Spin conditions in density-matrix bounds: SeH⁺, (4e, 4o)

The bond length is set to 1.49 Å. H is the Coulomb Hamiltonian of 4 electrons in the 4 natural orbitals of a CASSCF/def2-SVP solution, averaged equally over ³A₂ and ¹A₁, with 15 inner orbitals (8 a₁, 1 a₂, 3 b₁, 3 b₂) kept full. This finite model is defined by its integrals in double precision, and its lower bounds say nothing about the continuum.

Orbitals (C2v labels; main atomic weights):
1 (a₁): σ; Se 4p 58%, H 1s 39%
2 (b₁), 3 (b₂): Se 4pπ
4 (a₁): σ*; H 1s 53%, Se 4p 37%

The determinant Φ with occupations |2110⟩ and unpaired spins up lies at −2399.7879 hartree. E is H's lowest triplet eigenvalue, in millihartree (mEh) from there, and −E will be called the correlation energy. How much does each way of imposing the spin tighten the lower bound, and can the bounds order the triplet and the singlet of this H?

Energy bounds are rounded outwards (lower ones down, upper ones up). The gaps and percentages that follow come from the printed numbers, and are rounded up where marked ≤.

⟨H⟩ is linear in the one- and two-electron density matrices (the moments), so its minimum under conditions that every state obeys is a lower bound, here certified in interval arithmetic. The minimizing moments are called the optimum. With annihilators a, occupations n = a†a and their total N, ⟨B†B⟩ ≥ 0 for any linear combination B of monomials aa (D), a†a† (Q) or a†a (G). For aaa (T1) or a†aa (T2), the three-electron terms cancel in ⟨B†B + BB†⟩ ≥ 0. T2′ is ⟨B†B + CC†⟩ ≥ 0, where C is of type a†aa and B adds single annihilators to it.

Full CI (5 ³A₂ functions) gives a state Ψ with the leading weights |2110⟩ 0.9809, |0112⟩ 0.0148, |1111⟩ 0.0041 and occupations 1.966, 1.000, 1.000, 0.034. Ψ proves E ≤ −19.627 and is numerically exact, so a lower bound's gap to that is its own slack. The lowest singlet (¹A₁, led by |2200⟩ 0.493, |2020⟩ 0.493) is at most 34.354 and the lowest quintet (⁵A₂, led by |1111⟩ 1.00) is at most 382.4.

With only ⟨X(N − 4)⟩ = 0, for X = 1 or a†a, every spin is admitted. ⟨X(S_z − 1)⟩ = 0 admits every S ≥ 1. ⟨S²⟩ = 2 on spin-averaged moments admits mixtures, such as 2/3 singlet and 1/3 quintet (2/3×0 + 1/3×6 = 2). Those trial states give 2/3×34.354 + 1/3×382.4 ≈ 150.4, which is above E, so this mixture does no harm. One can also fix ⟨S²⟩ together with any S_z of the triplet. In the top component, S_z = 1, which is Ψ's and has 3 ↑ and 1 ↓ electrons, ⟨S₋S₊⟩ = 2 − 1×2 = 0, so ⟨XS₊⟩ = 0 as well.

Lower bounds on E, with gaps over the correlation energy:
imposed | moments | DQG | DQG+T1 | DQG+T1+T2′ | seconds | ⟨S²⟩ at DQG
no spin | 35 | −20.813 (6.0%) | −19.734 (0.55%) | −19.628 (≤ 0.0051%) | 0.02/0.02/0.04 | 2.06
S², averaged | 35 | −20.244 (3.1%) | −19.628 (≤ 0.0051%) | −19.628 (≤ 0.0051%) | 0.02/0.02/0.03 | 2.00
S_z = 1 alone | 70 | −19.628 (≤ 0.0051%) | −19.628 (≤ 0.0051%) | −19.628 (≤ 0.0051%) | 0.02/0.03/0.06 | 2.00
S², S_z = 0 | 70 | −19.754 (0.65%) | −19.628 (≤ 0.0051%) | −19.628 (≤ 0.0051%) | 0.03/0.03/0.07 | 2.00
S², S_z = 1, S₊ | 70 | −19.628 (≤ 0.0051%) | −19.628 (≤ 0.0051%) | −19.628 (≤ 0.0051%) | 0.02/0.03/0.06 | 2.00

The top component closes 99.8% of the averaged DQG gap.

With averaged moments, the DQG optimum violates T1, for example on orbitals 1 [σ], 2 [Se 4pπ] and 4 [σ*]. Take B₁ = a₄↓a₄↑a₂↑ and B₂ = a₄↑a₂↓a₁↑ (braces are anticommutators).
rounded mean of | averaged Ψ | DQG
{B₁†, B₁} = n₂↑n₄↑n₄↓ + (1−n₂↑)(1−n₄↑)(1−n₄↓) = 1 − n₂↑ − n₄↑ − n₄↓ + n₂↑n₄↑ + n₂↑n₄↓ + n₄↑n₄↓ | 0.4979 | 0.4994
{B₂†, B₂} = n₁↑n₂↓n₄↑ + (1−n₁↑)(1−n₂↓)(1−n₄↑) | 0.0021 | 0.0003
{B₁†, B₂} = −[n₄↑ + (1−n₄↑)]a†₂↑a†₄↓a₂↓a₁↑ = −a†₂↑a†₄↓a₂↓a₁↑ | −0.0240 | −0.0313
In the last column the cross term's size exceeds the Cauchy–Schwarz limit √(0.4994×0.0003) = 0.0122. For B = B₁ + 11B₂, ⟨B†B + BB†⟩ = 0.4994 + 121×0.0003 − 22×0.0313 = −0.1529, against 0.2240 in the averaged Ψ.

With averaged moments, the DQG optimum violates T2, for example on orbitals 1 [σ], 2 [Se 4pπ] and 4 [σ*]. Take B₁ = a†₄↓a₂↑a₁↓ and B₂ = a†₄↓a₄↑a₂↓.
rounded mean of | averaged Ψ | DQG
{B₁†, B₁} = n₁↓n₂↑(1−n₄↓) + (1−n₁↓)(1−n₂↑)n₄↓ = n₄↓ + n₁↓n₂↑ − n₁↓n₄↓ − n₂↑n₄↓ | 0.4986 | 0.5007
{B₂†, B₂} = n₂↓n₄↑(1−n₄↓) + (1−n₂↓)(1−n₄↑)n₄↓ | 0.0028 | −0.0003
{B₁†, B₂} = [(1−n₄↓) + n₄↓]a†₁↓a†₂↑a₄↑a₂↓ = a†₁↓a†₂↑a₄↑a₂↓ | 0.0240 | 0.0313
The last column's −0.0003 for B₂ is already impossible, and the cross term makes it worse. For B = B₁ − 10B₂, ⟨B†B + BB†⟩ = 0.5007 − 100×0.0003 − 20×0.0313 = −0.1553, against 0.2986 in the averaged Ψ.

The singlet is bounded with averaged moments and ⟨S²⟩ = 0. With the top component's bounds and the two trial energies, that encloses its height above the triplet.
conditions | singlet ≥ | at least | at most
DQG | 34.353 | 34.353 − (−19.627) = 53.980 | 34.354 − (−19.628) = 53.982
DQG+T1 | 34.353 | 34.353 − (−19.627) = 53.980 | 34.354 − (−19.628) = 53.982
DQG+T1+T2′ | 34.353 | 34.353 − (−19.627) = 53.980 | 34.354 − (−19.628) = 53.982
DQG proves that the triplet is the lower of the two in these orbitals, and the last rung pins the splitting to a width of 0.002, or 0.0037% of the trial energies' difference.